Building Bazley's bound for ¹A′ and ³A′ in LiH₂³⁺ (isosceles triangle with apex angle 150°, R = 1.25 bohr)

Two electrons move in the continuum around fixed nuclei: Li and H(2) are each a distance R from H(1), at an angle of 150°, where R = 1.25. In atomic units Ĥ = h₁ + h₂ + 1/r₁₂, with h = −∇²/2 − 3/r_Li − 1/r_H(1) − 1/r_H(2). Energies omit the nuclear repulsion, 1/1.25 + 3/1.25 + 3/2.415 ≈ 4.442. The point group is Cs, with Li at (0.73, 0, 0), H(1) at (−0.50, −0.21, 0) and H(2) at (−1.68, 0.21, 0). In each of the sectors ¹A′ (totally symmetric) and ³A′, the levels are E₀ ≤ E₁ ≤ …, with each multiplet counted once. Which configurations carry the lower bound on E₀?

Bounds are rounded outwards (lower ones down, upper ones up). Gaps and percentages come from the printed numbers.

The states of h below −0.63 are counted by the eigenvalues above 1 of its Birman–Schwinger kernel. Expanding that in 1950 Sturmians, with a bound on the rest, shows that eigenvalue number 30 is at most 0.969, so there are only 29: 19×a′ + 10×a″. Gaussian orbitals |i⟩ approximate those, and 6×a′ + 2×a″ more, marked °, allow for correlation. Bounds on their residuals prove h ≥ Σ eᵢ|i⟩⟨i| − 0.63(1 − P), where P projects on all 37. These are the main ones used below, with their radius about the centre of charge, their mean inverse distance from each kind of centre (which shows where they sit) and their e:

orbital | √⟨r²⟩ | ⟨1/r_Li⟩ | ⟨1/r_H(1)⟩ | ⟨1/r_H(2)⟩ | e
1a′ | 0.893 | 2.97 | 0.84 | 0.42 | −5.740
2a′ | 1.24 | 0.84 | 1.44 | 0.88 | −3.032
3a′ | 1.60 | 0.81 | 0.72 | 0.50 | −2.170
4a′ | 2.1 | 0.74 | 0.61 | 0.57 | −1.909
5a′ | 2.1 | 0.72 | 0.61 | 0.83 | −1.802
7a′ | 2.8 | 0.46 | 0.56 | 0.42 | −1.322
10a′ | 4.1 | 0.39 | 0.32 | 0.25 | −0.969
11a′ | 4.1 | 0.34 | 0.34 | 0.41 | −0.903
20a′° | 2.5 | 1.10 | 0.91 | 0.61 | −0.445
21a′° | 2.5 | 1.46 | 0.69 | 1.25 | −0.292
24a′° | 2.3 | 1.59 | 1.20 | 0.87 | −0.021

Without repulsion a configuration has its bare energy, the sum of its e. A state with an electron outside P is only known to lie above −5.740 − 0.63 = −6.370, a ceiling on every bound from these orbitals. Bazley's projection restores part of the repulsion: by Cauchy–Schwarz, 1/r₁₂ is at least the operator that is (Q r₁₂ Q)⁻¹ on a set Q of configurations and 0 elsewhere, so that replacement lowers every level. A bound is set either by an eigenvalue of the matrix inside Q or by something left outside. Q starts from the lowest configuration. Each later step adds the lowest one outside if that holds the bound down, and otherwise the one that gains most at that step. The first few give a certificate: with their bare energies D on a diagonal and a rounded matrix M ≥ Q r₁₂ Q, completing squares in D + M⁻¹ − x leaves as many negative ones as there are eigenvalues below x. That is done with the exact M⁻¹ and shown rounded, without terms under 0.0005, and rounding M and x can leave it a little below the table's row for the same configurations. The conclusions use each table's last row, and not these short certificates.

¹A′ has 25·26/2 (a′⊗a′) + 12·13/2 (a″⊗a″) = 403 configurations. From above, 256 correlated Gaussians give −9.7759, which leaves 1.7041 to recover from bare (1a′)².

added to Q | its bare energy | bound set by | E₀ ≥ | recovered
(1a′)² | −5.740 − 5.740 = −11.480 | Q's matrix | −10.124 | 79.6%
1a′ 2a′ | −5.740 − 3.032 = −8.772 | Q's matrix | −10.104 | 80.7%
1a′ 5a′ | −5.740 − 1.802 = −7.542 | Q's matrix | −10.080 | 82.2%
1a′ 21a′° | −5.740 − 0.292 = −6.032 | Q's matrix | −10.068 | 82.9%
1a′ 24a′° | −5.740 − 0.021 = −5.761 | Q's matrix | −10.051 | 83.9%
1a′ 11a′ | −5.740 − 0.903 = −6.643 | Q's matrix | −10.038 | 84.6%
1a′ 4a′ | −5.740 − 1.909 = −7.649 | Q's matrix | −10.028 | 85.2%
all 403 |  | Q's matrix | −9.915 | 91.8%

For the first three, with x = −10.084:

rows of M | rows of M⁻¹, to four decimals | diagonal of D + M⁻¹ − x
0.739  −0.158  −0.153 | 1.4156  0.1691  0.1267 | 0.0196
−0.158  1.580  −0.344 | 0.1691  0.6758  0.1191 | 1.9878
−0.153  −0.344  2.169 | 0.1267  0.1191  0.4889 | 3.0309

The quadratic form is about 3.031(v₃ + 0.042v₁ + 0.039v₂)² + 1.983(v₂ + 0.083v₁)² + 0.0007v₁². Outside Q nothing is below 1a′ 3a′ at −7.910, so E₀ ≥ −10.084, against the table's −10.080.

³A′ has 25·24/2 (a′⊗a′) + 12·11/2 (a″⊗a″) = 366 configurations. From above, 256 correlated Gaussians give −8.1125, which leaves 0.6595 to recover from bare 1a′ 2a′.

added to Q | its bare energy | bound set by | E₀ ≥ | recovered
1a′ 2a′ | −5.740 − 3.032 = −8.772 | Q's matrix | −8.179 | 89.9%
1a′ 5a′ | −5.740 − 1.802 = −7.542 | Q's matrix | −8.170 | 91.3%
1a′ 4a′ | −5.740 − 1.909 = −7.649 | Q's matrix | −8.162 | 92.5%
2a′ 4a′ | −3.032 − 1.909 = −4.941 | Q's matrix | −8.156 | 93.4%
2a′ 20a′° | −3.032 − 0.445 = −3.477 | Q's matrix | −8.154 | 93.7%
1a′ 7a′ | −5.740 − 1.322 = −7.062 | Q's matrix | −8.151 | 94.2%
2a′ 10a′ | −3.032 − 0.969 = −4.001 | Q's matrix | −8.149 | 94.5%
all 366 |  | Q's matrix | −8.126 | 98.0%

For the first three, with x = −8.163:

rows of M | rows of M⁻¹, to four decimals | diagonal of D + M⁻¹ − x
1.686  −0.308  −0.307 | 0.6240  0.0792  0.0901 | 0.0150
−0.308  2.196  0.203 | 0.0792  0.4699  −0.0365 | 1.0909
−0.307  0.203  1.948 | 0.0901  −0.0365  0.5313 | 1.0453

The quadratic form is about 1.091(v₂ + 0.073v₁ − 0.033v₃)² + 1.044(v₃ + 0.089v₁)² + 0.0010v₁². Outside Q nothing is below 1a′ 3a′ at −7.910, so E₀ ≥ −8.163, against the table's −8.162.

Taking out of the full Q every configuration with an orbital of one symmetry lowers the bounds by:

orbitals | ¹A′ | ³A′
a′ | 1.565 (to bare (1a′)²) | 0.646 (to bare 1a′ 2a′)
a″ | 0.019 | 0.002

The full bounds took 130 s. In the vector that attains each (uncertified), the slack comes from the projected repulsion and from replacing h by e. Those two parts reach from the unrounded bound up to that vector's own true energy, and so need not add up to the gap to the Gaussians' upper bound. That gap is also given relative to the ionization energy (the ion's ground energy, from a separate trial function, less this level's upper bound: −5.735 + 9.775 = 4.040 for ¹A′, −5.735 + 8.112 = 2.377 for ³A′).

sector | leading weights | true − projected repulsion | ⟨h₁ + h₂⟩ − bare | gap
¹A′ | (1a′)² 0.976, 1a′ 2a′ 0.010, 1a′ 5a′ 0.0044 | 1.6103 − 1.4732 = 0.1371 | 0.0203 | 0.1391 (3.4%)
³A′ | 1a′ 2a′ 0.975, 1a′ 4a′ 0.010, 1a′ 5a′ 0.0085 | 0.6186 − 0.6127 = 0.0059 | 0.0092 | 0.0135 (0.57%)